Ground state of 22 particles with the inverse-cube repulsion 1/r³ on a sphere under gravity

22 identical classical particles lie on the sphere ρ² + z² = 1, each with the energy U = 2(1 + z) (ρ is the distance from the z axis). Each of the 231 pairs adds v = 1/r³, with r the straight-line distance. Enclose the lowest energy E₀ over all configurations.

Bounds are rounded outwards (lower ones down, upper ones up). Gaps come from the printed bounds, and shares of the gap are rounded so that they add up.

The tangent in r² at r = 1.45 gives v ≥ 0.82004 − 0.23402r² (rounded outwards). All points lie in a ball of squared radius 1, so Σ_pairs r² ≤ 484, while U ≥ 0, and E₀ ≥ 76.

The best of 600 numerical descents (point group C3v), with its particles grouped by place on the meridian, and with distances and energies from the unrounded positions:
particles | ρ | z | azimuths φ (°) | nearest r | ΣU | Σv within
1 | 0 | 1 | – | 0.768 | 4.00 | 0
3 | 0.709 | 0.705 | 23 143 263 | 0.768 | 10.23 | 1.62
3 | 0.838 | 0.545 | 83 203 323 | 0.783 | 9.27 | 0.98
6 | 0.999 | 0.042 | 0 46 120 166 240 286 | 0.738 | 12.51 | 9.46
3 | 0.93 | −0.369 | 83 203 323 | 0.723 | 3.79 | 0.72
3 | 0.798 | −0.603 | 23 143 263 | 0.753 | 2.38 | 1.14
3 | 0.438 | −0.899 | 83 203 323 | 0.723 | 0.61 | 6.87
Pairs between rows add 149.65. The total, verified and rounded up, gives E₀ ≤ 213.3.

Let K(x, x′) = Σ_m K_m(s, s′) cos m(φ − φ′), s being the place on the meridian. If each K_m is a positive semidefinite form in a few functions of s, then Σ_ij K, with i = j included, is a sum of squares. Subtracting it and sharing the one-body terms among the pairs gives E₀ ≥ 231 min [v − 2K(x, x′) + W(x) + W(x′)] with W = [U − K(x, x)]/21. With functions adapted to the trial configuration above, a semidefinite program picks K at sampled positions, and the minimum is then bounded rigorously on small cells that cover all positions. Its dual, the relaxed optimum, is a pair distribution that no configuration need have. The table gives its (uncertified) particle count and mean z in zones cut midway between the rows above. Gaps are relative to 22a|v′(a)| = 164, with a = 0.738 the median nearest distance.
functions for m = 0, 1, … | relaxed optimum | lower bound | gap | seconds
5 3 1 | 0.08 at 0.98, 0.96 at 0.72, 7.72 at 0.55, 0.41 at 0.14, 0.89 at −0.39, 11.66 at −0.59, 0.28 at −0.86 | 146.4 | 41% | 5.3
6 4 3 2 1 | 0.85 at 0.98, 2 at 0.83, 3.97 at 0.46, 5.66 at 0.1, 2.23 at −0.34, 4.68 at −0.62, 2.61 at −0.87 | 192.1 | 13% | 5.0
9 6 5 4 3 2 1 | 0.48 at 0.98, 3.47 at 0.79, 2.81 at 0.46, 6.3 at 0.05, 2.51 at −0.34, 4.18 at −0.65, 2.25 at −0.89 | 209.9 | 2.1% | 6.3
11 9 8 7 6 5 4 3 2 1 | 0.79 at 0.96, 2.86 at 0.78, 3.39 at 0.48, 5.35 at 0.07, 3.72 at −0.33, 3.18 at −0.64, 2.71 at −0.88 | 211.3 | 1.2% | 8.7
13 12 11 10 9 8 7 6 5 4 3 1 1 | 0.77 at 0.96, 3.05 at 0.77, 3.32 at 0.47, 5.17 at 0.07, 3.51 at −0.32, 3.59 at −0.62, 2.59 at −0.89 | 211.6 | 1.0% | 17

A harmonic costs nothing on a thin ring where its own sum vanishes. On the trial's largest row, the unrounded angles give Σ_ij cos m(φ − φ′) = 0, 0, 4.42, 0, 0, 20.5, 0, 0, 27.81, 0, 0, 0.7 for m = 1 to 12. Of the best kernel's gap of 1.7 (with shares from unrounded values), 33% is the trial's Σ_ij K, led by m = 0 (13%), m = 6 (11%) and m = 3 (8%). Passing from sampled positions to whole cells loses 16%, and the rest is pairs above the minimum.

The number n of particles with z > cos(π/8) ≈ 0.924 is 1 in the trial and 0.77 in the best kernel's relaxed optimum. Once n is fixed, pairs with two, one or no particles there can have separate minima. For n = 1 a new kernel gives 21 × 0.9165 + 210 × 0.916 ≥ 211.6. One more kernel is made for n = 0 and one for n = 2 to 22 together (62 s in all), and each n takes the best bound from any kernel, the earlier ones included:
n | E, at least
0 to 1 | 211.6
2 | 211.7
3 | 212.3
4 | 212.9
5 to 22 | 213.4
Bounds above 213.3 rule out all but n = 0 to 4 for a ground state. In all, 211.6 ≤ E₀ ≤ 213.3, a gap of 1.0% against the tangent's 84%.